Saturation field of competing exchange on the kagome lattice with centred hexagons, J = (0.5, −1)

Spins 1/2 sit on the infinite kagome lattice with centred hexagons. Its 2D cell has four sites (A1 to A3, B), and A2(0,1) is A2 shifted by (0,1) cells. Each cell's twelve bonds form two symmetry classes:
class 1, J₁ = 0.5: A1–A2, A1–A2(0,1), A1–A3, A1–A3(−1,1), A2–A3, A2–A3(−1,0) (making a connected net)
class 2, J₂ = −1: A1–B, A1–B(−1,0), A2–B(−1,0), A2–B(0,−1), A3–B, A3–B(0,−1) (spokes, making a connected net)
H = Σ J Sᵢ·Sⱼ − h Σ Sᶻᵢ counts each bond once, with ħ = 1. Bound h*, the least h at which the fully polarized state is a ground state.

Bounds are rounded outwards (lower ones down, upper ones up). Gaps come from the printed bounds.

Let p₁, p₂ average the singlet projector Π = 1/4 − S·S by class, and n average ν = 1/2 − Sᶻ. A cell's energy exceeds the polarized state's by −3p₁ + 6p₂ + 4hn. Since 0 ≤ Πᵢⱼ ≤ νᵢ + νⱼ, and the antiferromagnetic couplings sum to 2 at A1 and 0 at B, h* ≤ 2.

Give a magnon, or one flipped spin, the amplitudes u = 0, 1, −1, 0 on A1, A2, A3, B in every cell. A bond's Π is then (Δu)²/2, and by class Σ(Δu)² is 4 × 1² + 2 × 2² = 12 and 4 × 1² = 4. So h* ≥ (0.5 × 12 − 4)/(2 × 2) = 1/2 = 0.5.

This optimized state lies below the polarized one for h under its entry, by interval arithmetic.
state | h* ≥
one magnon, with Bloch phases (120°, −120°) per cell | 0.702
A search for compact bound states of two, three or four magnons found none that beats one magnon.

Spread the coefficients of −3p₁ + 6p₂ + 4hn over a cluster to make an operator W, perhaps with added terms whose weights cancel over equivalent places. If W ≥ 0, then summing its symmetry copies shows that no state lies below the polarized one, so h* ≤ h. Here is one of 12 clusters tried with tuned weights, the best trade-off of bound and simplicity in its size range:
I, a class-1 triangle with one of its nine neighbours: A1, A2, A3, B
The table has the best h at which a search by Newton's method certified each, to 0.001, with the number of free weights in brackets.
cluster | sites | equal weights | tuned weights | added pair terms | added three-site terms | gap relative to 0.702 | seconds
I | 4 | 1.373 | 0.703 (2) | 0.703 (4) | 0.703 (5) | 0.14% | 0.3

At h = 0.71, number the sites of I from 1 to 4 and share out these weights evenly:
Π, class 1, total −3: −1.2 over 1–2, 2–3; −1.8 over 1–3
Π, class 2, total 6: 6 over 1–4, 3–4
ν, A sites, total 2.13: 1.23 over 1, 3; 0.9 over 2
ν, B sites, total 0.71: 0.71 over 4
With 1 to 4 flipped spins, W's lowest levels are 0.00062, 0.58, 1.2, 2.8. Interval Cholesky factorization proves W ≥ 0.00061 outside the polarized state, where it vanishes, so h* ≤ 0.71. The table's 0.703 comes from a separate certificate at that h, with the weights tuned to seven decimals.

The best upper bound is the table's entry for I with tuned weights, whose certificate isn't printed. So 0.702 ≤ h* ≤ 0.703. The two sides are only 0.001 apart.